Bottom of the lowest band, from local energies, in a hexagonal lattice with plane group p6

A particle in the infinite continuum has H = −∇² + V, where

V = 0.3 C₁ − 0.2 C₂ + 0.1 C₃ + 0.2 C₄
C₁ = cos x + cos y + cos(x − y)
C₂ = cos(2x − y) + cos(x − 2y) + cos(x + y)
C₃ = cos 2x + cos 2y + cos(2x − 2y)
C₄ = cos(3x − 2y) + cos(2x + y) + cos(x − 3y)

The coordinates are the phases bᵢ·r of the cell's reciprocal basis, so ∇² = ∂x² + ∂x∂y + ∂y², with energies in units of ħ²b₁²/2m. Reciprocal vectors G = (h, j) have integer entries, and |G|² = h² + hj + j². Bound the least energy E₀, which is measured from V's mean.

Bounds are rounded outwards (lower ones down, upper ones up). Percentages come from the printed numbers.

Term by term V ≥ −(0.3×3 + 0.2×3 + 0.1×3 + 0.2×3) = −2.4, and subdividing the cell proves V ≥ v = −1.51. To improve on E₀ ≥ −1.51, write H = (∇ + ∇S)†·(∇ + ∇S) + ε, with S real and periodic. Here ε = V + ∇²S − |∇S|² is the local energy of exp(−S). The first term is nonnegative and annihilates exp(−S), so min ε ≤ E₀ ≤ max ε (Barta).

Build S from C₁, C₂, C₃ and C₄. Each symmetrized wave C below has −∇²C = tC, so its coefficient in ∇Cᵢ·∇Cⱼ is that in CᵢCⱼ times (tᵢ + tⱼ − t)/2.

wave | t | size at most
C₁ | 1 | 3
C₂ | 3 | 3
C₃ | 4 | 3
C₄ | 7 | 3
C₅ = cos(3x − y) + cos(2x − 3y) + cos(x + 2y) | 7 | 3
C₆ = cos 3x + cos 3y + cos(3x − 3y) | 9 | 3
C₇ = cos(4x − 2y) + cos(2x − 4y) + cos(2x + 2y) | 12 | 3
C₈ = cos(4x − y) + cos(3x − 4y) + cos(x + 3y) | 13 | 3
C₉ = cos(4x − 3y) + cos(3x + y) + cos(x − 4y) | 13 | 3
C₁₀ = cos 4x + cos 4y + cos(4x − 4y) | 16 | 3
C₁₁ = cos(5x − 2y) + cos(3x − 5y) + cos(2x + 3y) | 19 | 3
C₁₂ = cos(5x − 3y) + cos(3x + 2y) + cos(2x − 5y) | 19 | 3
C₁₃ = cos(5x − y) + cos(4x − 5y) + cos(x + 4y) | 21 | 3
C₁₄ = cos(5x − 4y) + cos(4x + y) + cos(x − 5y) | 21 | 3
C₁₅ = cos(6x − 4y) + cos(4x + 2y) + cos(2x − 6y) | 28 | 3

C₁² = 3/2 + C₁ + C₂ + (1/2) C₃, so |∇C₁|² = 3/2 + (1/2) C₁ − (1/2) C₂ − (1/2) C₃
C₁C₂ = C₁ + C₃ + (1/2) C₅ + (1/2) C₄, so ∇C₁·∇C₂ = (3/2) C₁ − (3/4) C₅ − (3/4) C₄
C₁C₃ = (1/2) C₁ + C₂ + (1/2) C₅ + (1/2) C₄ + (1/2) C₆, so ∇C₁·∇C₃ = C₁ + C₂ − (1/2) C₅ − (1/2) C₄ − C₆
C₁C₄ = (1/2) C₂ + (1/2) C₃ + (1/2) C₅ + (1/2) C₆ + (1/2) C₇ + (1/2) C₉, so ∇C₁·∇C₄ = (5/4) C₂ + C₃ + (1/4) C₅ − (1/4) C₆ − C₇ − (5/4) C₉
C₂² = 3/2 + C₂ + C₆ + (1/2) C₇, so |∇C₂|² = 9/2 + (3/2) C₂ − (3/2) C₆ − (3/2) C₇
C₂C₃ = C₁ + (1/2) C₅ + (1/2) C₄ + (1/2) C₈ + (1/2) C₉, so ∇C₂·∇C₃ = 3 C₁ − (3/2) C₈ − (3/2) C₉
C₂C₄ = (1/2) C₁ + (1/2) C₃ + (1/2) C₅ + (1/2) C₈ + (1/2) C₁₀ + (1/2) C₁₂, so ∇C₂·∇C₄ = (9/4) C₁ + (3/2) C₃ + (3/4) C₅ − (3/4) C₈ − (3/2) C₁₀ − (9/4) C₁₂
C₃² = 3/2 + C₃ + C₇ + (1/2) C₁₀, so |∇C₃|² = 6 + 2 C₃ − 2 C₇ − 2 C₁₀
C₃C₄ = (1/2) C₁ + (1/2) C₂ + (1/2) C₆ + (1/2) C₈ + (1/2) C₁₁ + (1/2) C₁₄, so ∇C₃·∇C₄ = (5/2) C₁ + 2 C₂ + (1/2) C₆ − (1/2) C₈ − 2 C₁₁ − (5/2) C₁₄
C₄² = 3/2 + C₄ + C₁₃ + (1/2) C₁₅, so |∇C₄|² = 21/2 + (7/2) C₄ − (7/2) C₁₃ − (7/2) C₁₅

For S = s₁C₁ + s₂C₂ + s₃C₃ + s₄C₄, ε has mean −1.5 s₁² − 4.5 s₂² − 6 s₃² − 10.5 s₄², and its terms include C₁ times 0.3 − s₁ − 0.5 s₁² − 3 s₁s₂ − 2 s₁s₃ − 6 s₂s₃ − 4.5 s₂s₄ − 5 s₃s₄, C₂ times −0.2 − 3 s₂ + 0.5 s₁² − 2 s₁s₃ − 2.5 s₁s₄ − 1.5 s₂² − 4 s₃s₄, C₃ times 0.1 − 4 s₃ + 0.5 s₁² − 2 s₁s₄ − 3 s₂s₄ − 2 s₃² and C₄ times 0.2 − 7 s₄ + 1.5 s₁s₂ + s₁s₃ − 3.5 s₄².

The coefficients 0.3, −1/15, 0.025 and 1/35 would make ∇²S cancel V. Tuned for a term-by-term estimate, S = 0.31 C₁ − 0.067 C₂ + 0.034 C₃ + 0.025 C₄ gives
ε = −0.177849 + 0.0001355 C₁ − 0.0015385 C₂ − 0.000737 C₃ + 0.0021975 C₄ − 0.0219775 C₅ + 0.0308385 C₆ + 0.0245455 C₇ − 0.0084965 C₈ + 0.012541 C₉ − 0.002713 C₁₀ + 0.0034 C₁₁ − 0.0075375 C₁₂ + 0.0021875 C₁₃ + 0.00425 C₁₄ + 0.0021875 C₁₅.
The waves add up to at most 0.3759 in size, so E₀ ≥ −0.554.

Tuned for the true minimum, S = 0.3 C₁ − 0.058 C₂ + 0.034 C₃ + 0.023 C₄ gives
ε = −0.1626285 + 0.000725 C₁ − 0.026824 C₂ − 0.00311 C₃ + 0.0212485 C₄ − 0.017349 C₅ + 0.028114 C₆ + 0.021158 C₇ − 0.007135 C₈ + 0.011334 C₉ − 0.00169 C₁₀ + 0.003128 C₁₁ − 0.006003 C₁₂ + 0.0018515 C₁₃ + 0.00391 C₁₄ + 0.0018515 C₁₅.
At (π, π/2), ε ≈ −0.252, and subdivision proves −0.255 ≤ ε ≤ 0.01 everywhere.

Since min ε is concave in S, it can be maximized numerically, and then proved by subdivision. The listed waves join S in order of their terms' sizes in the last ε above. The shortfall is measured from the upper end of −0.173852 ≤ E₀ ≤ −0.173851, which Ritz's method and a Schur complement give in 453 fully symmetric functions (the ground state is positive, so it has that symmetry).

waves in S | rounded coefficients of C₁, C₂, C₃, C₄ | E₀ ≥ | relative shortfall | time
C₁, C₂, C₃ and C₄ | 0.30, −0.057, 0.034, 0.023 | −0.2507 | 44% | 46 ms
+ C₆, C₇ | 0.29, −0.060, 0.035, 0.024 | −0.2132 | 23% | 39 ms
+ C₅, C₈, C₉ | 0.31, −0.063, 0.032, 0.025 | −0.1916 | 10% | 94 ms
+ C₁₀, C₁₁, C₁₂, C₁₃, C₁₄, C₁₅ | 0.31, −0.065, 0.033, 0.025 | −0.1786 | 2.7% | 0.1 s
+ 15 more from the previous row's ε | 0.31, −0.065, 0.033, 0.025 | −0.17413 | 0.16% | 0.4 s

Add one wave to C₁, C₂, C₃ and C₄ and optimize again, for six of the eleven others. C₅ with a rounded coefficient of −0.0034 gives E₀ ≥ −0.2320 (removing 24% of the shortfall), C₆ with 0.0027 gives −0.2365 (18%), C₇ with 0.0024 gives −0.2206 (39%) and C₉ with −0.00069 gives −0.2483 (3.1%). C₈ and C₁₂ each remove little or nothing.

Second-order perturbation theory gives −0.3²×(3/2)/1 − 0.2²×(3/2)/3 − 0.1²×(3/2)/4 − 0.2²×(3/2)/7 ≈ −0.1673, which is provably too high, by about 3.8% of |E₀|.